Proving Temple's hypothesis for ¹Σg⁺, ³Σu⁺ and ¹Σu⁺ in two electrons on charges 3/2, 1 and 3/2 (line, R = 1.25 bohr)

Two electrons move in the continuum around fixed point charges: X(1), X(2) and X(3) lie on a line in that order, with spacing R, where R = 1.25. In atomic units Ĥ = h₁ + h₂ + 1/r₁₂, with h = −∇²/2 − (3/2)/r_X(1) − 1/r_X(2) − (3/2)/r_X(3). Energies omit the Coulomb energy among the centres, 2·(3/2)/1.25 + (9/4)/2.5 = 3.3. The point group is D∞h, of whose rotations about the z axis only multiples of 45° are used to sort the states. In each of the sectors ¹Σg⁺ (totally symmetric), ³Σu⁺ (transforming like z) and ¹Σu⁺, the levels are E₀ ≤ E₁ ≤ …, with each multiplet counted once. How much repulsion must a bound on E₁ keep for Temple's inequality to bound E₀?

Bounds are rounded outwards (lower ones and ρ down, upper ones up). Gaps and widths come from the printed numbers, and the gaps are rounded up.

For a normalized ψ of K symmetrized correlated Gaussians, λ = ⟨Ĥ⟩ is an upper bound and r = (Ĥ − λ)ψ is the residual. If λ < ρ ≤ E₁, then (Ĥ − E₀)(Ĥ − ρ) ≥ 0, which gives Temple's E₀ ≥ λ − ‖r‖²/(ρ − λ). Even with half its kinetic energy, h is certified to stay above −4. So with T the electrons' kinetic energy and any s > 0, Ĥ + c ≥ (T + s)/2 for c = 8 + s/2. Dividing the product by Ĥ + c discounts the residual's short wavelengths, and gives the weighted bound E₀ ≥ λ − μ(ρ + c)/(ρ − λ) for a certified μ ≥ 2⟨r|(T + s)⁻¹|r⟩. Both norms are rounded up far enough to cover the rounding of λ.

The states of h below −0.379 are counted by the eigenvalues above 1 of its Birman–Schwinger kernel. Expanding that in 1518 Sturmians, with a bound on the rest, shows that eigenvalue number 31 is at most 0.968, so there are only 30: 6×σg + 4×σu + 4×πu + 2×πg + 2×δg + δu + φu. Gaussian orbitals |i⟩ approximate those, and 3×σg + πg + 2×σu + 2×πu + δg more, marked °, allow for correlation. Bounds on their residuals prove h ≥ Σ eᵢ|i⟩⟨i| − 0.379(1 − P), where P projects on all 43. These are the main ones used below, with their radius about the centre of charge, their mean inverse distance from each kind of centre (which shows where they sit) and their e:

orbital | √⟨r²⟩ | ⟨1/r_X(1)⟩ | ⟨1/r_X(2)⟩ | e
1σg | 1.20 | 0.94 | 1.23 | −2.8731
1σu | 1.55 | 1.09 | 0.77 | −2.3055
2σg | 2.02 | 0.75 | 0.91 | −1.3538
3σg | 2.8 | 0.47 | 0.46 | −1.0655
2σu | 3.5 | 0.41 | 0.37 | −0.8911
4σg | 4.5 | 0.32 | 0.38 | −0.6553
3σu | 4.3 | 0.30 | 0.29 | −0.5399
4σu | 6.4 | 0.23 | 0.21 | −0.4909
6σu° | 3.1 | 1.03 | 0.58 | −0.1132

Without repulsion a configuration has its bare energy, the sum of its e. A state with an electron outside P is only known to lie above −2.8731 − 0.379 = −3.2521, a ceiling on every bound from these orbitals. Bazley's projection restores part of the repulsion: by Cauchy–Schwarz, 1/r₁₂ is at least the operator that is (Q r₁₂ Q)⁻¹ on a set Q of configurations and 0 elsewhere, so that replacement lowers every level. A bound is set either by an eigenvalue of the matrix inside Q or by something left outside. Q starts from the lowest two configurations. Each later step adds the lowest one outside if that holds the bound down, and otherwise the one that gains most at that step. The first few give a certificate: with their bare energies D on a diagonal and a rounded matrix M ≥ Q r₁₂ Q, completing squares in D + M⁻¹ − x leaves as many negative ones as there are eigenvalues below x. That is done with the exact M⁻¹ and shown rounded, without terms under 0.0005, and rounding M and x can leave it a little below the table's row for the same configurations. The conclusions use each table's last row, and not these short certificates. Each table also shows how far below λ the two bounds on E₀ fall with that ρ, rounded up.

¹Σg⁺ has 9·10/2 (σg⊗σg) + 6·7/2 (σu⊗σu) + 6·7/2 (πu⊗πu) + 3·4/2 (πg⊗πg) + 3·4/2 (δg⊗δg) + 1·2/2 (δu⊗δu) + 1·2/2 (φu⊗φu) = 101 configurations. With K = 256 (51 s), λ = −4.99286405, ‖r‖² = 0.0213, s = 2, c = 9 and μ = 5.66×10⁻⁷.

added to Q | its bare energy | ρ set by | ρ | ρ − λ | Temple gap | weighted gap
nothing |  | (1σu)² | −4.611 | 0.38186405 | 0.0558 | 0.00000651
(1σg)² | −2.8731 − 2.8731 = −5.7462 | (1σu)² | −4.611 | 0.38186405 | 0.0558 | 0.00000651
(1σu)² | −2.3055 − 2.3055 = −4.6110 | 1σg 2σg | −4.227 | 0.76586405 | 0.0279 | 0.00000353
1σg 2σg | −2.8731 − 1.3538 = −4.2269 | Q's matrix | −4.050 | 0.94286405 | 0.0226 | 0.00000298
(2σg)² | −1.3538 − 1.3538 = −2.7076 | Q's matrix | −4.032 | 0.96086405 | 0.0222 | 0.00000293
1σu 2σu | −2.3055 − 0.8911 = −3.1966 | Q's matrix | −4.023 | 0.96986405 | 0.0220 | 0.00000291
1σu 6σu° | −2.3055 − 0.1132 = −2.4187 | Q's matrix | −4.019 | 0.97386405 | 0.0219 | 0.00000290
all 101 |  | Q's matrix | −3.972 | 1.02086405 | 0.0209 | 0.00000279

Dropping the repulsion already gives ρ > λ. For the first three, with x = −4.051:

rows of M | rows of M⁻¹, to four decimals | diagonal of D + M⁻¹ − x
1.542  −0.449  0.367 | 0.7099  0.1372  −0.0902 | −0.9853
−0.449  1.953  −0.564 | 0.1372  0.5832  0.1372 | 0.0232
0.367  −0.564  2.030 | −0.0902  0.1372  0.5471 | 0.3712

The quadratic form is about −0.985(v₁ − 0.139v₂ + 0.092v₃)² + 0.379(v₃ + 0.329v₂)² + 0.0013v₂². Outside Q nothing is below 1σg 3σg at −3.9386, so E₁ ≥ −4.051, against the table's −4.050.

³Σu⁺ has 9·6 (σg⊗σu) + 6·3 (πu⊗πg) + 3·1 (δg⊗δu) = 75 configurations. With K = 256 (60 s), λ = −4.68782881, ‖r‖² = 0.0214, s = 2, c = 9 and μ = 3.74×10⁻⁷.

added to Q | its bare energy | ρ set by | ρ | ρ − λ | Temple gap | weighted gap
nothing |  | 1σg 2σu | −3.765 | 0.92282881 | 0.0232 | 0.00000213
1σg 1σu | −2.8731 − 2.3055 = −5.1786 | 1σg 2σu | −3.765 | 0.92282881 | 0.0232 | 0.00000213
1σg 2σu | −2.8731 − 0.8911 = −3.7642 | 1σu 2σg | −3.660 | 1.02782881 | 0.0209 | 0.00000195
1σu 2σg | −2.3055 − 1.3538 = −3.6593 | Q's matrix | −3.476 | 1.21182881 | 0.0177 | 0.00000171
1σg 4σu | −2.8731 − 0.4909 = −3.3640 | Q's matrix | −3.472 | 1.21582881 | 0.0177 | 0.00000171
1σg 6σu° | −2.8731 − 0.1132 = −2.9863 | Q's matrix | −3.468 | 1.21982881 | 0.0176 | 0.00000170
1σu 4σg | −2.3055 − 0.6553 = −2.9608 | Q's matrix | −3.465 | 1.22282881 | 0.0176 | 0.00000170
all 75 |  | Q's matrix | −3.457 | 1.23082881 | 0.0174 | 0.00000169

Dropping the repulsion already gives ρ > λ. For the first three, with x = −3.478:

rows of M | rows of M⁻¹, to four decimals | diagonal of D + M⁻¹ − x
2.24  −0.27  −0.58 | 0.4760  0.0283  0.1011 | −1.2246
−0.27  3.51  0.29 | 0.0283  0.2892  −0.0255 | 0.0030
−0.58  0.29  2.65 | 0.1011  −0.0255  0.4023 | 0.2210

The quadratic form is about −1.225(v₁ − 0.023v₂ − 0.083v₃)² + 0.229(v₃ − 0.101v₂)² + 0.0013v₂². Outside Q nothing is below 1σg 3σu at −3.4130, so E₁ ≥ −3.478, against the table's −3.476.

¹Σu⁺ has 9·6 (σg⊗σu) + 6·3 (πu⊗πg) + 3·1 (δg⊗δu) = 75 configurations. With K = 256 (54 s), λ = −4.29306067, ‖r‖² = 0.0232, s = 2, c = 9 and μ = 9.23×10⁻⁷.

added to Q | its bare energy | ρ set by | ρ | ρ − λ | Temple gap | weighted gap
nothing |  | 1σg 2σu | −3.765 | 0.52806067 | 0.0440 | 0.00000916
1σg 1σu | −2.8731 − 2.3055 = −5.1786 | 1σg 2σu | −3.765 | 0.52806067 | 0.0440 | 0.00000916
1σg 2σu | −2.8731 − 0.8911 = −3.7642 | 1σu 2σg | −3.660 | 0.63306067 | 0.0367 | 0.00000779
1σu 2σg | −2.3055 − 1.3538 = −3.6593 | Q's matrix | −3.466 | 0.82706067 | 0.0281 | 0.00000618
1σg 4σu | −2.8731 − 0.4909 = −3.3640 | Q's matrix | −3.462 | 0.83106067 | 0.0280 | 0.00000616
1σg 6σu° | −2.8731 − 0.1132 = −2.9863 | Q's matrix | −3.456 | 0.83706067 | 0.0278 | 0.00000612
1σu 4σg | −2.3055 − 0.6553 = −2.9608 | Q's matrix | −3.453 | 0.84006067 | 0.0277 | 0.00000610
all 75 |  | Q's matrix | −3.440 | 0.85306067 | 0.0272 | 0.00000602

Dropping the repulsion already gives ρ > λ. For the first three, with x = −3.467:

rows of M | rows of M⁻¹, to four decimals | diagonal of D + M⁻¹ − x
1.337  −0.334  0.215 | 0.7769  0.0667  −0.0763 | −0.9347
−0.334  3.480  −0.358 | 0.0667  0.2988  0.0494 | 0.0016
0.215  −0.358  1.875 | −0.0763  0.0494  0.5515 | 0.3592

The quadratic form is about −0.935(v₁ − 0.071v₂ + 0.082v₃)² + 0.365(v₃ + 0.120v₂)² + 0.0011v₂². Outside Q nothing is below 1σg 3σu at −3.4130, so E₁ ≥ −3.467, against the table's −3.466.

Below, E₀ is enclosed by λ and the smallest gap. Separate Ritz calculations bound E₁ from above. The width of E₀'s enclosure is given relative to the ionization energy (the ion's ground energy, from a separate trial function, less this level's upper bound: −2.873 + 4.992 = 2.119 for ¹Σg⁺, −2.873 + 4.687 = 1.814 for ³Σu⁺, −2.873 + 4.293 = 1.420 for ¹Σu⁺).

sector | leading configurations of E₀ → E₁ (uncertified) | E₀ | width | E₁ | E₁ − E₀
¹Σg⁺ | (1σg)² (93%) → (1σu)² (79%) | [−4.99286684, −4.99286405] | 0.00013% | [−3.972, −3.939] | [1.020, 1.054]
³Σu⁺ | 1σg 1σu (98%) → 1σg 2σu (93%) | [−4.68783050, −4.68782881] | 0.000093% | [−3.457, −3.450] | [1.230, 1.238]
¹Σu⁺ | 1σg 1σu (94%) → 1σg 2σu (86%) | [−4.29306669, −4.29306067] | 0.00042% | [−3.44, −3.426] | [0.853, 0.868]

The second Ritz value of ψ's Gaussians, −3.435 in ³Σu⁺ and −3.423 in ¹Σu⁺, is above E₁ and would be a false ρ. The lowest triplet is ³Σu⁺, as the same methods give ³Πu ≥ −3.7745, ³Σg⁺ ≥ −3.7340, ³Πg ≥ −3.4166 and at least −3.3297 in every other sector.